Bottom of the lowest band, from local energies, in a rectangular lattice with plane group pm

A particle in the infinite continuum has H = −∇² + V, where

V = −0.5 C₁ + 0.5 C₂ + 0.6 C₃
C₁ = sin y
C₂ = cos x cos y
C₃ = cos x sin y

The coordinates are the phases bᵢ·r of the cell's reciprocal basis, so ∇² = ∂x² + 0.5∂y², with energies in units of ħ²b₁²/2m. Reciprocal vectors G = (h, j) have integer entries, and |G|² = h² + 0.5j². Bound the least energy E₀, which is measured from V's mean.

Bounds are rounded outwards (lower ones down, upper ones up). Percentages come from the printed numbers.

Term by term V ≥ −(0.5×1 + 0.5×1 + 0.6×1) = −1.6, and subdividing the cell proves V ≥ v = −1.21. To improve on E₀ ≥ −1.21, write H = (∇ + ∇S)†·(∇ + ∇S) + ε, with S real and periodic. Here ε = V + ∇²S − |∇S|² is the local energy of exp(−S). The first term is nonnegative and annihilates exp(−S), so min ε ≤ E₀ ≤ max ε (Barta).

Build S from C₁, C₂ and C₃. Each symmetrized wave C below has −∇²C = tC, so its coefficient in ∇Cᵢ·∇Cⱼ is that in CᵢCⱼ times (tᵢ + tⱼ − t)/2.

wave | t | size at most
C₁ | 0.5 | 1
C₂ | 1.5 | 1
C₃ | 1.5 | 1
C₄ = cos x | 1 | 1
C₅ = cos 2y | 2 | 1
C₆ = sin 2y | 2 | 1
C₇ = cos x cos 2y | 3 | 1
C₈ = cos x sin 2y | 3 | 1
C₉ = cos 2x | 4 | 1
C₁₀ = cos 2x cos 2y | 6 | 1
C₁₁ = cos 2x sin 2y | 6 | 1

C₁² = 1/2 − (1/2) C₅, so |∇C₁|² = 1/4 + (1/4) C₅
C₁C₂ = (1/2) C₈, so ∇C₁·∇C₂ = −(1/4) C₈
C₁C₃ = (1/2) C₄ − (1/2) C₇, so ∇C₁·∇C₃ = (1/4) C₄ + (1/4) C₇
C₂² = 1/4 + (1/4) C₅ + (1/4) C₉ + (1/4) C₁₀, so |∇C₂|² = 3/8 + (1/8) C₅ − (1/8) C₉ − (3/8) C₁₀
C₂C₃ = (1/4) C₆ + (1/4) C₁₁, so ∇C₂·∇C₃ = (1/8) C₆ − (3/8) C₁₁
C₃² = 1/4 − (1/4) C₅ + (1/4) C₉ − (1/4) C₁₀, so |∇C₃|² = 3/8 − (1/8) C₅ − (1/8) C₉ + (3/8) C₁₀

For S = s₁C₁ + s₂C₂ + s₃C₃, ε has mean −0.25 s₁² − 0.375 s₂² − 0.375 s₃², and its terms include C₁ times −0.5 − 0.5 s₁, C₂ times 0.5 − 1.5 s₂ and C₃ times 0.6 − 1.5 s₃.

The coefficients −1, 1/3 and 0.4 would make ∇²S cancel V. Tuned for a term-by-term estimate, S = 0.33 C₂ + 0.4 C₃ gives
ε = −0.1008375 − 0.5 C₁ + 0.005 C₂ + 0.0063875 C₅ − 0.033 C₆ + 0.0336125 C₉ − 0.0191625 C₁₀ + 0.099 C₁₁.
The waves add up to at most 0.6962 in size, so E₀ ≥ −0.798.

Tuned for the true minimum, S = −0.47 C₁ + 0.26 C₂ + 0.34 C₃ gives
ε = −0.123925 − 0.265 C₁ + 0.11 C₂ + 0.09 C₃ + 0.0799 C₄ − 0.049225 C₅ − 0.0221 C₆ + 0.0799 C₇ − 0.0611 C₈ + 0.0229 C₉ − 0.018 C₁₀ + 0.0663 C₁₁.
At (π, 0), ε ≈ −0.438, and subdivision proves −0.461 ≤ ε ≤ 0.38 everywhere.

Since min ε is concave in S, it can be maximized numerically, and then proved by subdivision. The listed waves join S in order of their terms' sizes in the last ε above. The shortfall is measured from the upper end of −0.3048 ≤ E₀ ≤ −0.3047, which Ritz's method and a Schur complement give in 481 fully symmetric functions (the ground state is positive, so it has that symmetry).

waves in S | rounded coefficients of C₁, C₂, C₃ | E₀ ≥ | relative shortfall | time
C₁, C₂ and C₃ | −0.47, 0.26, 0.34 | −0.460 | 51% | 28 ms
+ C₄, C₇ | −0.59, 0.24, 0.33 | −0.441 | 45% | 77 ms
+ C₅, C₈, C₁₁ | −0.64, 0.30, 0.37 | −0.380 | 25% | 87 ms
+ C₆, C₉, C₁₀ | −0.70, 0.29, 0.29 | −0.353 | 16% | 0.1 s
+ 11 more from the previous row's ε | −0.77, 0.35, 0.35 | −0.326 | 7.0% | 0.2 s
+ 22 more from the previous row's ε | −0.79, 0.34, 0.38 | −0.318 | 4.4% | 0.7 s

The dual of the first row minimizes the energy over densities subject only to the uncertainty relation ⟨−∇²⟩ ≥ (1/16) ⟨C₁⟩²/⟨1/4 + (1/4) C₅⟩ and those for other mixtures of C₁, C₂ and C₃. These means are uncertified:

mean of | relaxed density | ground state
C₁ | 0.67 | 0.64
C₂ | −0.21 | −0.12
C₃ | −0.39 | −0.27
−∇² | 0.22 | 0.24

Second-order perturbation theory gives −0.5²×(1/2)/0.5 − 0.5²×(1/4)/1.5 − 0.6²×(1/4)/1.5 ≈ −0.3517, which is provably too low, by about 15% of |E₀|.